Frustrated array of π junctions on the square lattice with diagonals: moment bootstrap

On the infinite square lattice with diagonals (both diagonals of every square are bonds), each site has a phase θ and an integer charge n = −i∂/∂θ. A site has 4 side bonds and 4 diagonal bonds. With θ_ij = θ_i − θ_j,
H = ½ Σ n_i² + ¼ Σ_side cos θ_ij + ¼ Σ_diagonal cos θ_ij.
Bound the ground-state energy per site, e.

Bounds and proved ranges are rounded outwards (lower ends down, upper ends up). Gaps come from the rounded bounds.

A first lower bound is an uncertainty relation. Let C + iS = −¼ Σ_side exp i(θ − θ_j) − ¼ Σ_diagonal exp i(θ − θ_j) around a site, so that C² + S² ≤ 4. For A = n − i(0.4)S, A†A ≥ 0 reads n² ≥ 0.4C − 0.16S². A site's energy is at least ½n² − ½C ≥ 0.08C² − 0.3C − 0.32, so e ≥ −0.60125.

Trial states give the upper bounds −0.0747 from a mean-field product with |⟨exp iθ⟩| = 0.68; −0.0831 from a product of clusters of 4 sites.

The bootstrap works with the moments of a large periodic lattice's ground state, which stays a ground state when averaged over the space group, complex conjugation, the global phase and (θ, n) → (−θ, −n). Let 1 be a neighbour of site 0 across a side bond and 2 be a neighbour across a diagonal bond, with a prime for another such neighbour, and average over the choices. Products are Weyl-ordered. Then
e = ½⟨n²⟩ + ½⟨cos(θ₀ − θ₁)⟩ + ½⟨cos(θ₀ − θ₂)⟩.
Minimizing this under constraints that the ground state obeys gives a lower bound. For any operators O, the matrix ⟨O†O′⟩ is positive (positivity), and ⟨[H, O]⟩ = 0 (stationarity). As no O can lower the energy, the matrix G(O, O′) = ½⟨O†[H, O′] + O′†[H, O]⟩ is positive too (stability). For example,
⟨[H, n₀ exp i(θ₀ − θ₁)]⟩ = 1/8 + (3/8)⟨cos(θ₁ − θ₁′)⟩ + ½⟨cos(θ₁ − θ₂)⟩ − ⟨n₀n₁ cos(θ₀ − θ₁)⟩ + ⟨n₀² cos(θ₀ − θ₁)⟩ − (1/8)⟨cos(2θ₀ − 2θ₁)⟩ − (3/8)⟨cos(2θ₀ − θ₁ − θ₁′)⟩ − ½⟨cos(2θ₀ − θ₁ − θ₂)⟩ = 0
⟨[H, n₀ exp i(θ₀ − θ₂)]⟩ = 1/8 + ½⟨cos(θ₁ − θ₂)⟩ + (3/8)⟨cos(θ₂ − θ₂′)⟩ − ⟨n₀n₂ cos(θ₀ − θ₂)⟩ + ⟨n₀² cos(θ₀ − θ₂)⟩ − (1/8)⟨cos(2θ₀ − 2θ₂)⟩ − ½⟨cos(2θ₀ − θ₁ − θ₂)⟩ − (3/8)⟨cos(2θ₀ − θ₂ − θ₂′)⟩ = 0
G(n, n) = −½⟨cos(θ₀ − θ₁)⟩ − ½⟨cos(θ₀ − θ₂)⟩
G(exp(iθ), exp(iθ)) = 1/2
G(n exp(iθ), n exp(iθ)) = 1/8 + (3/2)⟨n²⟩ − ½⟨cos(θ₀ − θ₁)⟩ − ½⟨cos(θ₀ − θ₂)⟩
G(exp(iθ), n exp(iθ)) = 1/4 + ⟨n²⟩

The first rung is positivity for the operators 1, n₀, and n_j and exp ±iθ_0j for the 8 neighbours j of site 0. Later rungs add stationarity and stability, which grow with the moments in use, and these groups of operators (not counting any that the first rung has):
phases (25 operators): exp iθ within two steps
doubles (16 operators): exp 2iθ_ij on bonds at site 0
kicks (50 operators): exp iθ_i times 1, n_i, n_j or exp iθ_ij on the same bonds
currents (32 operators): n_i exp ±iθ_ij there
Each dual certificate is checked in interval arithmetic. Its residual is controlled by a priori bounds from ⟨n²⟩ ≤ 2.1, which holds because e is at most the energy of n = 0.

Each row keeps the earlier constraints. Where there was a choice, the first column shows the gap that each candidate would leave, and the best was taken. Gaps to −0.0831 are relative to the best trial state's gain over the state n = 0, which is 0.0831.
gap if added | added | moments | largest matrix | e ≥ | gap | seconds (other candidates excluded)
– | first rung | 19 | 26 | −0.2082 | 151% | 0.02
phases 151%, doubles 131%, kicks 84%, currents 85%, stationarity 151%, stability 151% | kicks | 68 | 50 | −0.1531 | 84% | 0.05
phases 78%, doubles 84%, currents 84%, stationarity 81%, stability 84% | phases | 98 | 66 | −0.1481 | 78% | 0.08
doubles 78%, currents 78%, stationarity 76%, stability 77% | stationarity | 98 | 66 | −0.1461 | 76% | 0.08
doubles 76%, currents 76%, stability 73% | stability | 579 | 66 | −0.1438 | 73% | 1
doubles 72%, currents 67% | currents | 579 | 66 | −0.1390 | 67% | 2
– | doubles | 724 | 74 | −0.1386 | 67% | 2
The last rung has 87 stationarity equations. Its gap is 74% without stability, 74% without kicks, 74% without phases, 72% without currents, 70% without stationarity and still 67% without doubles.

Some optimal moments of the first and last rungs follow. They are uncertified, and quantities at an optimum use their unrounded values. Extremizing a moment on the last rung, with the energy held below the best trial state's, proves a range for it. A dash marks a first-rung moment that isn't in e.
moment | first rung | last rung | proved range
⟨n²⟩ | 0.17 | 0.26 | 0.07 to 0.47
⟨cos(θ₀ − θ₁)⟩ | −0.08 | −0.05 | −0.22 to 0.04
⟨cos(θ₀ − θ₂)⟩ | −0.51 | −0.48 | −0.62 to −0.08
⟨n₀n₁⟩ | – | −0.004 | −0.15 to 0.14
⟨cos(2θ₀ − 2θ₁)⟩ | – | 0.08 | −0.21 to 0.20
At the last optimum, G(exp(iθ), n exp(iθ))² ≤ G(exp(iθ), exp(iθ)) G(n exp(iθ), n exp(iθ)) reads 0.506² ≤ 0.500 × 0.775. In all, −0.1386 ≤ e ≤ −0.0831. Fitted to the last rung's moments, the operator A ≈ n₀ + 0.15i Σ_side sin θ_0j + 0.26i Σ_diagonal sin θ_0j + 0.0015i Σ_side sin 2θ_0j + 0.027i Σ_diagonal sin 2θ_0j has ⟨A†A⟩ = 0.0013 before rounding, against 0.26 for its first term alone, so its square is a nearly tight constraint.

With kicks, phases, stationarity, stability and currents added, at other Josephson couplings:
factor | e ≥ | trial state's e | ⟨n²⟩
1/4 | −0.0078 | −0.0025 | 0.009 to 0.050
1/2 | −0.035 | −0.009 | 0.02 to 0.22
2 | −0.441 | −0.372 | 0.31 to 0.67
4 | −1.170 | −1.081 | 0.62 to 0.94